The Neumann gap of a polyomino of 20 squares

· · A · · · ·
· B C D E · ·
F G H I · · ·
J K L M N O P
· Q · R · S ·
· T · · · · ·

With ∂ψ/∂n = 0 on the boundary of these 20 unit squares, the continuum −∇² has λ₁ = 0. Bound λ₂. Does the Payne–Weinberger bound for convex regions survive?

Bounds are rounded outwards (lower ones down, upper ones up). Widths and ratios come from the printed bounds.

Let m be the mean of ψ on a square. Over adjacent pairs, Σ(m − m′)² ≤ ∫|∇ψ|², and the variance within the squares is at most ∫|∇ψ|²/π². Adding the variances between and within them gives 1/λ₂ ≤ 1/a + 1/π², where a is the gap of the squares' graph Laplacian.

Dropping BG, DI, FJ, GK and IM leaves a tree. Join every pair of squares by its path. By Cauchy–Schwarz, 20/a is at most the largest total length of the paths through one link.

link | smaller side | sizes | each side's summed distances to it | total length
HL | ABCDEFGHI | 9, 11 | 14, 24 | 9×11 + 11×14 + 9×24 = 469
LM | MNOPRS | 6, 14 | 10, 31 | 6×14 + 14×10 + 6×31 = 410
CH | ABCDE | 5, 15 | 5, 39 | 5×15 + 15×5 + 5×39 = 345
MN | NOPS | 4, 16 | 5, 46 | 4×16 + 16×5 + 4×46 = 328
KL | JKQT | 4, 16 | 4, 39 | 4×16 + 16×4 + 4×39 = 284
NO | OPS | 3, 17 | 2, 62 | 3×17 + 17×2 + 3×62 = 271
CD | DE | 2, 18 | 1, 56 | 2×18 + 18×1 + 2×56 = 166
KQ | QT | 2, 18 | 1, 56 | 2×18 + 18×1 + 2×56 = 166
GH | FG | 2, 18 | 1, 46 | 2×18 + 18×1 + 2×46 = 146
OP | P | 1, 19 | 0, 80 | 19 + 80 = 99
OS | S | 1, 19 | 0, 80 | 19 + 80 = 99
DE | E | 1, 19 | 0, 74 | 19 + 74 = 93
QT | T | 1, 19 | 0, 74 | 19 + 74 = 93
FG | F | 1, 19 | 0, 64 | 19 + 64 = 83
AC | A | 1, 19 | 0, 58 | 19 + 58 = 77
BC | B | 1, 19 | 0, 58 | 19 + 58 = 77
JK | J | 1, 19 | 0, 58 | 19 + 58 = 77
MR | R | 1, 19 | 0, 54 | 19 + 54 = 73
HI | I | 1, 19 | 0, 48 | 19 + 48 = 67

So a ≥ 20/469 and λ₂ ≥ 0.0424. The full Laplacian has the diagonal (1, 2, 4, 3, 1, 2, 4, 4, 3, 2, 4, 3, 4, 2, 3, 1, 2, 1, 1, 1). With 0.121 taken off it, the pivots are 0.879, 1.88, 2.21, 2.43, 0.467, 1.88, 2.64, 2.60, 1.29, 1.19, 1.88, 0.954, −0.440, 4.15, 2.64, 0.500, 3.29, 1.04, 0.078, 0.019. Only M's is negative, so a > 0.121 and λ₂ ≥ 0.119. From above, try a bilinear ψ with these corner values:

  ·   ·  −6  −6   ·   ·   ·   ·
  ·  −6  −6  −5  −4  −4   ·   ·
 −8  −7  −5  −3  −3  −4   ·   ·
 −8  −7  −5  −1   4  15  21  23
 −8  −8  −6   1   6  17  21  23
  ·  −9  −9   4   3  21  20   ·
  · −10 −10   ·   ·   ·   ·   ·

Summed from A to T, ∫|∇ψ|² = (4 + 10 + 28 + 16 + 4 + 6 + 24 + 64 + 184 + 4 + 30 + 192 + 174 + 750 + 160 + 24 + 34 + 60 + 52 + 6)/6 = 913/3, ∫ψ² = (1192 + 1300 + 826 + 514 + 508 + 2028 + 1308 + 472 + 106 + 2164 + 1536 + 366 + 312 + 4344 + 12400 + 17436 + 2320 + 462 + 14062 + 3252)/36 = 16727/9 and ∫ψ = 1/2. Without its mean, ψ gives λ₂ ≤ 0.164. On triangles of diameter h, Crouzeix–Raviart elements with Liu's correction, and conforming linear ones, give these lower and upper bounds:

h | edges | lower | upper | width/upper | time
1 | 136 | 0.128 | 0.166 | 23% | 10 ms
1/2 | 512 | 0.139 | 0.154 | 9.7% | 30 ms
1/4 | 1984 | 0.1433 | 0.1492 | 4.0% | 60 ms
1/8 | 7808 | 0.1450 | 0.1474 | 1.6% | 0.4 s (also bounding λ₃ to λ₆)

The farthest corners are 7 apart across and 2 in height. For a convex region, Payne and Weinberger would give λ₂ ≥ π²/53 = 0.186. Here that is false: it is 1.26 times the upper bound 0.1474, and the bilinear trial state already refutes it.